Is there a gap in a qutrit chain with the move 11 ↔ 20?

Each site of an infinite chain has the states |0⟩, |1⟩, |2⟩, and H = Σhᵢ, where hᵢ acts on 2 consecutive sites as P₁ + P₂, with orthogonal projectors on
P₁: |11⟩ + 2|20⟩
P₂: the span of |10⟩, |12⟩, |21⟩
Bound Δ, the infimum of the positive spectrum over all finite defects and domain walls between zero-energy states.

All bounds are rounded outwards (lower ones down, upper ones up). The percentage width comes from the printed bounds, as does the percentage after “at least”, which is rounded down.

The moves conserve the count N(1) + 2N(2). Up to period 3, the repeating patterns on which no term acts are 0 and 2.

Upper bounds. H maps a finite defect in such patterns only to other shapes and positions of it, and any positive level among these is at least Δ. A search of thousands of defects for low levels gave these examples:
- …000 102 000… and …000 1011 000… form a closed class, which stays in place. On it 5H = [[9,2], [2,11]]. Here the lowest level is (10 − √5)/5 ≤ 1.553.
- …222 000… and …222 11 000… form a closed class, which stays in place. On it 5H = [[4,2], [2,11]]. Here the lowest level is (15 − √65)/10 ≤ 0.6938.
- …000 2 000… and …000 11 000… form a closed class, which stays in place. On it 5H = [[4,2], [2,6]]. Here the lowest level is (5 − √5)/5 ≤ 0.552787.

On 3 sites, h₁+h₂ splits the strings on which it acts into connected classes:
010 (and 7 more with this spectrum): 1
011 020: [[1,2], [2,4]]/5, eigenvalues 0, 1
110 200 (and 2 more with this spectrum): [[6,2], [2,4]]/5, characteristic polynomial 5x² − 10x + 4, eigenvalues (5 − √5)/5, (5 + √5)/5
111 120 201: [[2,2,2], [2,9,0], [2,0,4]]/5, characteristic polynomial (x − 1)(25x² − 50x + 4), eigenvalues (5 − √21)/5, 1, (5 + √21)/5
121 (and 2 more with this spectrum): 2

A short certificate, checked exactly, is M = 0.4{h₁,h₂} + 0.46{h₂,h₃} + 0.14{h₃,h₄} + 0.5{h₁,h₃} + 0.5{h₂,h₄} + {h₁,h₄} + ΣᵢΣ_P aᵢ(P) Pᵢ ≥ 0, where h = ΣP:
projector | a₁, a₂, a₃, a₄ | 1 − Σa
P₁ | 0.1, 0.2, 0.2, 0.28 | 0.22
P₂ | 0.05, 0.34, 0.37, 0.02 | 0.22
The anticommutators have total weight 1 at each distance up to 3, as in H², and farther terms commute and have products ≥ 0. So the translates of M add up to at most H² − 0.22H, and Δ ≥ 0.22.

Lower bounds. Let εₘ be the least nonzero level of m consecutive terms with open ends. Terms more than 1 apart commute, so their products are ≥ 0, and ‖h‖ ≤ 1. Squaring the block and adding its translates, as Knabe did, then gives Δ ≥ (mεₘ − 1)/(m − 1), which no length below makes positive. More flexibly, a semidefinite program makes Σᵢⱼhᵢhⱼ/(m − |i − j|) − γΣhᵢ/m + Y⊗1 − 1⊗Y ≥ 0 on the block, where Y acts on the excited states of m − 1 terms, within each class of strings that they connect. Over all translates Y cancels and only distant products are missing, so H² ≥ γH and Δ ≥ γ.
m | largest matrix | εₘ ≥ | in the class of | unknowns in Y | γ | seconds
2 | 3 | 0.0834 | 111 | 4 | fails (≈ −0.39) | 0.02
3 | 5 | 0.0834 | 0111 | 27 | 0.411 | 0.2
4 | 8 | 0.0834 | 00111 | 109 | 0.515 | 0.7
5 | 13 | 0.0834 | 000111 | 398 | 0.552786 | 2
6 | 21 | 0.0834 | 0000111 | – | not run | 0.4

What mattered at m = 5. Each version of that inequality is limited by a worst block state (uncertified), whose products at distance 0, 1, … add up to about the best γ, in units of its energy. With Y = 0 it has ≈0, ≈0, ≈0, 50, 50% of its energy on successive terms, whereas Y forces equal shares.
version | % of its energy in the leading parts of h | products by distance | γ
Y = 0 | P₁: 52, P₂: 48 | 1.000, −1.146, ≈0, ≈0, ≈0 | none
no products beyond distance 1 | P₂: 60, P₁: 40 | 1.000, −0.676 | 0.323
full | P₁: 50, P₂: 50 | 1.000, −0.447, ≈0, ≈0, ≈0 | 0.552786

So 0.552786 ≤ Δ ≤ 0.552787, a width of under 0.001% of the upper bound. The level ε₆ ≤ 0.0835, with ≈0, ≈0, ≈0, ≈0, 50, 50% of its energy on successive terms, lies at least 84% below Δ: the ends put it inside the bulk gap.